A lower bound worked in full for BS⁻, (4e, 4o)

The bond length is set to 1.69 Å. H is the Coulomb Hamiltonian of 4 electrons in the 4 natural orbitals of a ¹A₁ CASSCF/cc-pVDZ solution, with 9 inner orbitals (7 a₁, 1 b₁, 1 b₂) kept full.

Orbitals (C2v labels; main atomic weights):
1 (b₁), 2 (b₂): π; S 3p 81%, B 2p 19%
3 (b₁), 4 (b₂): π*; B 2p 67%, S 3p 18%, non-valence 15%

With E_pq = Σ_σ a†_pσ a_qσ, and leaving out the constant energy of the nuclei and inner orbitals, H = Σ h_pq E_pq + ½ Σ (pq|rs)(E_pq E_rs − δ_qr E_ps). The integrals below, rounded to whole millihartrees (mEh), define this finite model, whose lower bounds say nothing about the continuum. Those not related to them by permutation symmetry are zero.
h₁₁ = −1285, h₂₂ = −1285, h₃₃ = −853, h₄₄ = −853, h₁₃ = −148, h₂₄ = 148
(11|11) = 412, (22|22) = 412, (33|33) = 390, (44|44) = 390, (11|22) = 372, (11|33) = 366, (11|44) = 339, (22|33) = 339, (22|44) = 366, (33|44) = 357
(12|12) = 20, (13|13) = 84, (14|14) = 9, (23|23) = 9, (24|24) = 84, (34|34) = 16
(11|13) = 55, (11|24) = −46, (12|14) = −5, (12|23) = 5, (12|34) = −13, (13|22) = 46, (13|24) = −65, (13|33) = 6, (13|44) = 6, (14|23) = −9, (22|24) = −55, (24|33) = −6, (24|44) = −6

Enclose its lowest singlet energy E by a trial state and a certificate short enough to check.

Energy bounds are rounded outwards (lower ones down, upper ones up), and floors on eigenvalues and the certificate's constant are rounded down. Gaps come from the printed energies.

The determinant Φ with occupations |2200⟩ has E₀ = 2h₁₁ + 2h₂₂ + (11|11) + (22|22) + 4(11|22) − 2(12|12) = −2868. These orthogonal functions have its spin:
E₃₁E₄₂Φ, with squared norm 4 and coupling to Φ 4(13|24) − 2(14|23) = −242
E₃₁²Φ/2, with coupling to Φ (13|13) = 84, lies −2h₁₁ + 2h₃₃ − (11|11) + (33|33) − 4(11|22) + 4(22|33) + 2(12|12) − 2(23|23) = 732 above it
E₄₂²Φ/2, with coupling to Φ (24|24) = 84
E₃₁²E₄₂²Φ/4, with coupling to Φ 0
On Φ and these, H − E₀ has the lower triangle [0; −242, 3488; 84, −234, 732; 84, −234, 0, 732; 0, −242, 84, 84, 1632]. The coefficients 1, 0.06, −0.1, −0.1, 0.02 give E ≤ −2868 − 30.4272/1.0348 ≤ −2897.40. Full CI, which is numerically exact, gives E ≤ −2898.984, so the correlation energy E₀ − E is 30.984 mEh.

On 4 electrons, H is a sum over pairs of K = (h + h′)/3 + v, where h and h′ act on the pair's two electrons and v is their repulsion. A singlet has on average 3 singlet and 3 triplet pairs. Each costs at least K's lowest eigenvalue for its spin (the D condition). The normalized pair 11 has 2×(−1285)/3 + 412 = −444.7, and 12 has (−1285 − 1285)/3 + 372 ± 20. Here are K's blocks, as rounded lower triangles, each with a floor on its eigenvalues that was proved by exact elimination.
Singlet 11, 13, 22, 24, 33, 44: [−444.7; 8.0, −262.7; 20.0, 7.1, −444.7; −7.1, −22.0, −8.0, −262.7; 84.0, −61.3, 9.0, 0, −178.7; 9.0, 0, 84.0, 61.3, 16.0, −178.7] ≥ −485.6
Singlet 12, 14, 23, 34: [−464.7; −1.7, −364.7; 1.7, −78.0, −364.7; −74.0, −43.3, 43.3, −195.7] ≥ −485.4
Triplet 12, 14, 23, 34: [−504.7; 8.3, −382.7; 8.3, 52.0, −382.7; −56.0, −43.3, −43.3, −227.7] ≥ −515.6
Triplet 13, 24: [−430.7; −4.0, −430.7] ≥ −434.7
So E ≥ −3×485.6 − 3×515.6 = −3003.6, a gap of 338% of the correlation energy.

Holes give the Q condition. The full shell has the Fock elements F₁₁ = −1285 + 412 + 2×372 − 20 + 2×366 − 84 + 2×339 − 9 = 1168, F₂₂ = −1285 + 412 + 2×372 − 20 + 2×339 − 9 + 2×366 − 84 = 1168, F₃₃ = −853 + 390 + 2×366 − 84 + 2×339 − 9 + 2×357 − 16 = 1552, F₄₄ = −853 + 390 + 2×339 − 9 + 2×366 − 84 + 2×357 − 16 = 1552, F₁₃ = 12 and F₂₄ = −12, and the energy tr(h + F) = 1164. Its 4 holes have −F for h and the same repulsion, and form 3 singlet and 3 triplet pairs.
Singlet 11, 13, 22, 24, 33, 44: [−366.7; 72.1, −456.7; 20.0, 7.1, −366.7; −7.1, −22.0, −72.1, −456.7; 84.0, 2.8, 9.0, 0, −644.7; 9.0, 0, 84.0, −2.8, 16.0, −644.7] ≥ −680.9
Singlet 12, 14, 23, 34: [−386.7; −47.0, −558.7; 47.0, −78.0, −558.7; −74.0, 2.0, −2.0, −661.7] ≥ −681.4
Triplet 12, 14, 23, 34: [−426.7; −37.0, −576.7; −37.0, 52.0, −576.7; −56.0, 2.0, 2.0, −693.7] ≥ −705.4
Triplet 13, 24: [−624.7; −4.0, −624.7] ≥ −628.7
So E ≥ 1164 − 3×681.4 − 3×705.4 = −2996.4, a gap of 314%.

Subtracting squares first does better. Let γ_pq = ⟨E_pq⟩ and Γ_pq,rs = Σ_στ ⟨a†_pσ a†_qτ a_sτ a_rσ⟩ = Γ_qp,sr = Γ_rs,pq in a real state, so that ⟨H⟩ = Σ h_pq γ_pq + ½ Σ (pr|qs) Γ_pq,rs. ‖B‖² is ⟨B†B⟩ summed over any spin components, and P†_pq = a†_p↑a†_q↓ + a†_q↑a†_p↓ (one term if p = q).
s₁ = ‖E₂₄ − 0.53E₁₃ + 0.19E₄₂ − 0.19E₃₁‖² = 0.0361γ₁₁ + 0.0361γ₂₂ + 0.2809γ₃₃ + γ₄₄ + 0.317Γ₁₃,₃₁ + 1.0361Γ₂₄,₄₂ + 0.2014Γ₁₁,₃₃ − 0.5814Γ₁₂,₃₄ − 1.1322Γ₁₄,₃₂ + 0.38Γ₂₂,₄₄
s₂ = ‖P†₂₂ + 0.77P†₁₁ + 0.15P†₄₄ + 0.11P†₃₃‖² = 1.6275 − 0.5929γ₁₁ − γ₂₂ − 0.0121γ₃₃ − 0.0225γ₄₄ + 0.29645Γ₁₁,₁₁ + 0.5Γ₂₂,₂₂ + 0.00605Γ₃₃,₃₃ + 0.01125Γ₄₄,₄₄ + 0.77Γ₁₁,₂₂ + 0.0847Γ₁₁,₃₃ + 0.1155Γ₁₁,₄₄ + 0.11Γ₂₂,₃₃ + 0.15Γ₂₂,₄₄ + 0.0165Γ₃₃,₄₄
s₃ = ‖P†₂₂ − 0.66P†₂₄‖² = 1.8712 − 1.4356γ₂₂ − 0.4356γ₄₄ + 1.32γ₂₄ + 0.5Γ₂₂,₂₂ + 0.4356Γ₂₄,₂₄ + 0.4356Γ₂₄,₄₂ − 1.32Γ₂₂,₂₄
s₄ = ‖P†₁₂ + 0.12P†₂₃ − 0.09P†₃₄‖² = 2.045 − γ₁₁ − 1.0144γ₂₂ − 0.0225γ₃₃ − 0.0081γ₄₄ − 0.24γ₁₃ + 0.0216γ₂₄ + Γ₁₂,₁₂ + Γ₁₂,₂₁ + 0.0144Γ₂₃,₂₃ + 0.0144Γ₂₃,₃₂ + 0.0081Γ₃₄,₃₄ + 0.0081Γ₃₄,₄₃ + 0.24Γ₁₂,₂₃ + 0.24Γ₁₂,₃₂ − 0.18Γ₁₂,₃₄ − 0.18Γ₁₂,₄₃ − 0.0216Γ₂₃,₃₄ − 0.0216Γ₂₃,₄₃
s₅ = ‖P†₁₁ − 0.77P†₂₂ + 0.11P†₃₃ − 0.07P†₄₄‖² = 1.6099 − γ₁₁ − 0.5929γ₂₂ − 0.0121γ₃₃ − 0.0049γ₄₄ + 0.5Γ₁₁,₁₁ + 0.29645Γ₂₂,₂₂ + 0.00605Γ₃₃,₃₃ + 0.00245Γ₄₄,₄₄ − 0.77Γ₁₁,₂₂ + 0.11Γ₁₁,₃₃ − 0.07Γ₁₁,₄₄ − 0.0847Γ₂₂,₃₃ + 0.0539Γ₂₂,₄₄ − 0.0077Γ₃₃,₄₄
s₆ = ‖E₁₃ − 0.36E₄₄ + 0.13E₃₁ − 0.11E₄₂‖² = 0.0169γ₁₁ + 0.0121γ₂₂ + γ₃₃ + 0.1296γ₄₄ + 0.0792γ₂₄ + 1.0169Γ₁₃,₃₁ + 0.0121Γ₂₄,₄₂ + 0.1296Γ₄₄,₄₄ + 0.26Γ₁₁,₃₃ − 0.22Γ₁₂,₃₄ − 0.0286Γ₁₄,₃₂ − 0.8136Γ₁₄,₃₄ + 0.0792Γ₂₄,₄₄
s₇ = ‖P†₁₁ + 0.58P†₁₃‖² = 1.6728 − 1.3364γ₁₁ − 0.3364γ₃₃ − 1.16γ₁₃ + 0.5Γ₁₁,₁₁ + 0.3364Γ₁₃,₁₃ + 0.3364Γ₁₃,₃₁ + 1.16Γ₁₁,₁₃
s₈ = ‖E₂₃ − 0.42E₄₃ − 0.36E₁₄ + 0.12E₁₂‖² = 0.0144γ₂₂ + 1.1764γ₃₃ + 0.1296γ₄₄ − 0.0864γ₂₄ + 0.0144Γ₁₂,₂₁ + 0.1296Γ₁₄,₄₁ + Γ₂₃,₃₂ + 0.1764Γ₃₄,₄₃ − 0.0864Γ₁₂,₄₁ + 0.24Γ₁₃,₂₂ − 0.1008Γ₁₃,₂₄ − 0.72Γ₁₃,₄₂ + 0.3024Γ₁₃,₄₄ − 0.84Γ₂₃,₃₄
s₉ = ‖E₁₄ − 0.19E₂₁‖² = 0.0361γ₁₁ + γ₄₄ + 0.0361Γ₁₂,₂₁ + Γ₁₄,₄₁ − 0.38Γ₁₁,₂₄
s₁₀ = ‖E₁₄ + 0.29E₂₃ − 0.2E₄₃ − 0.13E₁₂‖² = 0.0169γ₂₂ + 0.1241γ₃₃ + γ₄₄ − 0.26γ₂₄ + 0.0169Γ₁₂,₂₁ + Γ₁₄,₄₁ + 0.0841Γ₂₃,₃₂ + 0.04Γ₃₄,₄₃ − 0.26Γ₁₂,₄₁ − 0.0754Γ₁₃,₂₂ + 0.052Γ₁₃,₂₄ + 0.58Γ₁₃,₄₂ − 0.4Γ₁₃,₄₄ − 0.116Γ₂₃,₃₄

In ⟨H⟩ − 148s₁ − 84s₂ − 21.8s₃ − 58.9s₄ − 59s₅ − 102s₆ − 28.9s₇ − 51s₈ − 29.8s₉ − 3s₁₀, these coefficients change:
constant: −1.6275×84 − 1.8712×21.8 − 2.045×58.9 − 1.6099×59 − 1.6728×28.9 ≥ −441.29
γ₁₁: −1285 − 0.0361×148 + 0.5929×84 + 58.9 + 59 − 0.0169×102 + 1.3364×28.9 − 0.0361×29.8 ≈ −1086.82
γ₂₂: −1285 − 0.0361×148 + 84 + 1.4356×21.8 + 1.0144×58.9 + 0.5929×59 − 0.0121×102 − 0.0144×51 − 0.0169×3 ≈ −1082.34
γ₃₃: −853 − 0.2809×148 + 0.0121×84 + 0.0225×58.9 + 0.0121×59 − 102 + 0.3364×28.9 − 1.1764×51 − 0.1241×3 ≈ −1044.16
γ₄₄: −853 − 148 + 0.0225×84 + 0.4356×21.8 + 0.0081×58.9 + 0.0049×59 − 0.1296×102 − 0.1296×51 − 29.8 − 3 ≈ −1041.48
γ₁₃: −296 + 0.24×58.9 + 1.16×28.9 = −248.34
γ₂₄: 296 − 1.32×21.8 − 0.0216×58.9 − 0.0792×102 + 0.0864×51 + 0.26×3 ≈ 263.06
Γ₁₁,₁₁: 206 − 0.29645×84 − 0.5×59 − 0.5×28.9 ≈ 137.15
Γ₁₂,₁₂: 372 − 58.9 = 313.1
Γ₁₂,₂₁: 20 − 58.9 − 0.0144×51 − 0.0361×29.8 − 0.0169×3 ≈ −40.76
Γ₁₃,₁₃: 366 − 0.3364×28.9 ≈ 356.28
Γ₁₃,₃₁: 84 − 0.317×148 − 1.0169×102 − 0.3364×28.9 ≈ −76.36
Γ₁₄,₄₁: 9 − 0.1296×51 − 29.8 − 3 ≈ −30.41
Γ₂₂,₂₂: 206 − 0.5×84 − 0.5×21.8 − 0.29645×59 ≈ 135.61
Γ₂₃,₂₃: 339 − 0.0144×58.9 ≈ 338.15
Γ₂₃,₃₂: 9 − 0.0144×58.9 − 51 − 0.0841×3 ≈ −43.1
Γ₂₄,₂₄: 366 − 0.4356×21.8 ≈ 356.5
Γ₂₄,₄₂: 84 − 1.0361×148 − 0.4356×21.8 − 0.0121×102 ≈ −80.07
Γ₃₃,₃₃: 195 − 0.00605×84 − 0.00605×59 ≈ 194.13
Γ₃₄,₃₄: 357 − 0.0081×58.9 ≈ 356.52
Γ₃₄,₄₃: 16 − 0.0081×58.9 − 0.1764×51 − 0.04×3 ≈ 6.41
Γ₄₄,₄₄: 195 − 0.01125×84 − 0.00245×59 − 0.1296×102 ≈ 180.69
Γ₁₁,₁₃: 110 − 1.16×28.9 ≈ 76.48
Γ₁₁,₂₂: 20 − 0.77×84 + 0.77×59 = 0.75
Γ₁₁,₂₄: −10 + 0.38×29.8 ≈ 1.32
Γ₁₁,₃₃: 84 − 0.2014×148 − 0.0847×84 − 0.11×59 − 0.26×102 ≈ 14.07
Γ₁₁,₄₄: 9 − 0.1155×84 + 0.07×59 ≈ 3.43
Γ₁₂,₂₃: 10 − 0.24×58.9 ≈ −4.14
Γ₁₂,₃₂: 92 − 0.24×58.9 ≈ 77.86
Γ₁₂,₃₄: −130 + 0.5814×148 + 0.18×58.9 + 0.22×102 ≈ −10.91
Γ₁₂,₄₁: −10 + 0.0864×51 + 0.26×3 ≈ −4.81
Γ₁₂,₄₃: −18 + 0.18×58.9 ≈ −7.4
Γ₁₃,₂₂: 10 − 0.24×51 + 0.0754×3 ≈ −2.01
Γ₁₃,₂₄: −26 + 0.1008×51 − 0.052×3 ≈ −21.02
Γ₁₃,₄₂: −18 + 0.72×51 − 0.58×3 = 16.98
Γ₁₃,₄₄: −0.3024×51 + 0.4×3 ≈ −14.22
Γ₁₄,₃₂: −130 + 1.1322×148 + 0.0286×102 ≈ 40.48
Γ₁₄,₃₄: 12 + 0.8136×102 ≈ 94.99
Γ₂₂,₂₄: −110 + 1.32×21.8 ≈ −81.22
Γ₂₂,₃₃: 9 − 0.11×84 + 0.0847×59 ≈ 4.76
Γ₂₂,₄₄: 84 − 0.38×148 − 0.15×84 − 0.0539×59 ≈ 11.98
Γ₂₃,₃₄: 0.0216×58.9 + 0.84×51 + 0.116×3 ≈ 44.46
Γ₂₃,₄₃: −12 + 0.0216×58.9 ≈ −10.73
Γ₂₄,₄₄: −12 − 0.0792×102 ≈ −20.08
Γ₃₃,₄₄: 16 − 0.0165×84 + 0.0077×59 ≈ 15.07
Sharing each, unrounded, among its equal moments gives new integrals, and a new K.
Singlet 11, 13, 22, 24, 33, 44: [−450.25; −4.46, −430.41; 0.75, −1.42, −450.34; 0.94, −2.02, 4.57, −431.51; 14.07, −50.05, 4.76, 0, −307.84; 3.43, −10.06, 11.98, 47.81, 15.07, −332.94] ≥ −451.78
Singlet 12, 14, 23, 34: [−450.71; −4.56, −400.84; −4.53, 7.24, −413.78; −9.15, 6.10, 60.71, −332.28] ≥ −451.78
Triplet 12, 14, 23, 34: [−369.19; 0.25, −340.02; 0.39, −33.24, −327.58; −1.76, 6.10, −16.25, −345.10] ≥ −369.35
Triplet 13, 24: [−277.69; −19.00, −271.36] ≥ −293.79
So E ≥ −441.29 − 3×451.78 − 3×369.35 = −2904.68, a gap of 18%, and with the short trial state −2904.68 ≤ E ≤ −2897.40.

What each square buys, with the weights optimized afresh each time:
square | E ≥ with those up to it | E ≥ with all but it
s₁ | −2963.2 | −2972.0
s₂ | −2938.4 | −2948.5
s₃ | −2937.0 | −2916.2
s₄ | −2933.0 | −2935.0
s₅ | −2923.1 | −2919.3
s₆ | −2917.0 | −2918.3
s₇ | −2910.9 | −2913.9
s₈ | −2908.5 | −2908.9
s₉ | −2904.6 | −2908.2
s₁₀ | −2904.6 | −2904.6

A semidefinite program over all squares of aa, a†a† and a†a (DQG) certifies −2899.591 (a gap of 2.0%, in 0.08 s). Adding T1 and T2′, the sums of two squares of cubic operators whose three-electron terms cancel, gives −2899.114 (a gap of 0.42%, in 0.2 s).